The order of 2 forms of BHS, by two-sided energy bounds

A. HSB lies in the yz plane, with z pointing from S to B and H on the +y side. It has S–H = 1.36 Å, S–B = 1.81 Å and ∠HSB = 87°. Its state is the lowest ¹A′ in Cs, from 6a′² 7a′² 8a′² 2a″² 9a′².
B. HBS is linear, in the order H–B–S along z. It has B–H = 1.19 Å and B–S = 1.61 Å. Its state is the lowest ¹A₁ in C₂v, from 5σ² 6σ² 7σ² 2π⁴.

At each geometry Ĥ is the Coulomb Hamiltonian of 10 electrons (12 more are frozen) in 9 orbitals: the highest occupied orbitals of restricted Hartree–Fock in cc-pVTZ, and the virtual combinations that complete the STO-3G space by largest overlap. Its rounded integrals define a finite-basis problem, not the continuum one. Bound the energy differences, in mEh, from k Lanczos steps on each Hartree–Fock (HF) determinant. Bounds are rounded outwards. Widths are taken from the printed bounds; other table entries, intermediate steps and diagnostics use unrounded values.

As exceptions, Ritz differences, bounds on differences and percentages based on them come from bounds that are already rounded. The percentage after “at least” is rounded down.

Count each spectrum from its own HF energy (−422.736 Eh for A), so that the first Lanczos element is a₁ = 0. Later diagonal elements are a_k, and off-diagonal ones b_k. β is the second level rounded down, proved by an untimed Cholesky factorization of the whole matrix with its lowest state lifted. Percentages are the largest uncertified weights of excitations.
form | HF energy | states | second level | β | largest part of b₁² | b₁ | a₂ | b₂
A | 0 | 2744 | 92% 9a′ → 10a′ | 127 | 7.1% 7a′² → 11a′² | 278.53 | 1362.38 | 664.71
B | −98.62262 | 1436 | 91% 2π → 3π | 198 | 24% 2π² → 3π² | 341.30 | 1690.45 | 779.57

The lowest Ritz value U is an upper bound, and Temple's U − σ²/(β − U) a lower one. Lehmann's, the best from the same moments, is the lowest level after adding the diagonal element that makes β an eigenvalue. Take k = 2. For B, U = 1690.45/2 − √(1690.45²/4 + 341.30²) ≈ −66.31, with the residual σ = 779.57×66.31/√(341.30² + 66.31²) = 148.68, so Temple gives −66.31 − 148.68²/264.31 ≈ −150.0. Lehmann's extra element is 198 + 779.57²/(1690.45 − 198 + 341.30²/198) = 490.1, which gives −136.1. For A, U = 1362.38/2 − √(1362.38²/4 + 278.53²) ≈ −54.74, with the residual σ = 664.71×54.74/√(278.53² + 54.74²) = 128.18, so Temple gives −54.74 − 128.18²/181.74 ≈ −145.2. Lehmann's extra element is 127 + 664.71²/(1362.38 − 127 + 278.53²/127) = 366.3, which gives −129.3.

To enclose the difference between A and B (uncertified, 110.7), start from that of the HF energies, add a bound on the first one's correlation energy, and subtract the opposite bound on the second's. The correlation energies shown use Lehmann's bound:
k | ms | correlation, B | correlation, A | Ritz difference (no bound) | Temple | Lehmann | width/difference
1 | 11 | [−588.4, 0] | [−610.9, 0] | 98.6 | [−512.3, 687.1] | [−512.3, 687.1] | 11
2 | 22 | [−136.1, −66.3] | [−129.3, −54.7] | 110.2 | [19.7, 194.0] | [35.6, 180.1] | 1.3
3 | 32 | [−94.1, −75.3] | [−86.1, −63.4] | 110.52 | [75.4, 137.9] | [87.8, 129.4] | 0.38
4 | 43 | [−85.3, −78.2] | [−75.6, −66.3] | 110.52 | [93.0, 123.3] | [101.2, 117.7] | 0.15
6 | 64 | [−81.4, −79.9] | [−69.9, −68.0] | 110.52 | [106.5, 113.8] | [108.6, 112.1] | 0.032
8 | 86 | [−80.75, −80.36] | [−68.75, −68.33] | 110.65 | [109.77, 111.79] | [110.23, 111.05] | 0.0074
10 | 110 | [−80.579, −80.487] | [−68.54, −68.43] | 110.68 | [110.419, 110.924] | [110.569, 110.772] | 0.0018

Against the uncertified −80.52 and −68.46, the printed upper bounds at k = 4 are off by 2.32 and 2.16, which cancel to 0.16 in their difference. In the enclosure they add, along with Lehmann's 4.78 and 7.14, to 16.4 before its own rounding. The first row to prove that A lies above B is k = 2. Correlation within this space raises the difference by at least 12%.

form | largest weights (uncertified) | correlation, k = 10 | above B | kJ/mol | CCSD(T), kJ/mol
A | 93% RHF and 1.2% 9a′² → 10a′² | [−68.54, −68.43] | [110.569, 110.772] | [290.29, 290.84] | 263.4
B | 93% RHF and 2.7% 2π² → 3π² | [−80.579, −80.487] | 0 | 0 | 0

No other symmetry of the same spin in this space falls below these bounds. The last column, uncertified, correlates the valence electrons in all of cc-pVTZ. It puts A 9.3% below the middle of its interval, an effect of the small space that the bounds do not cover.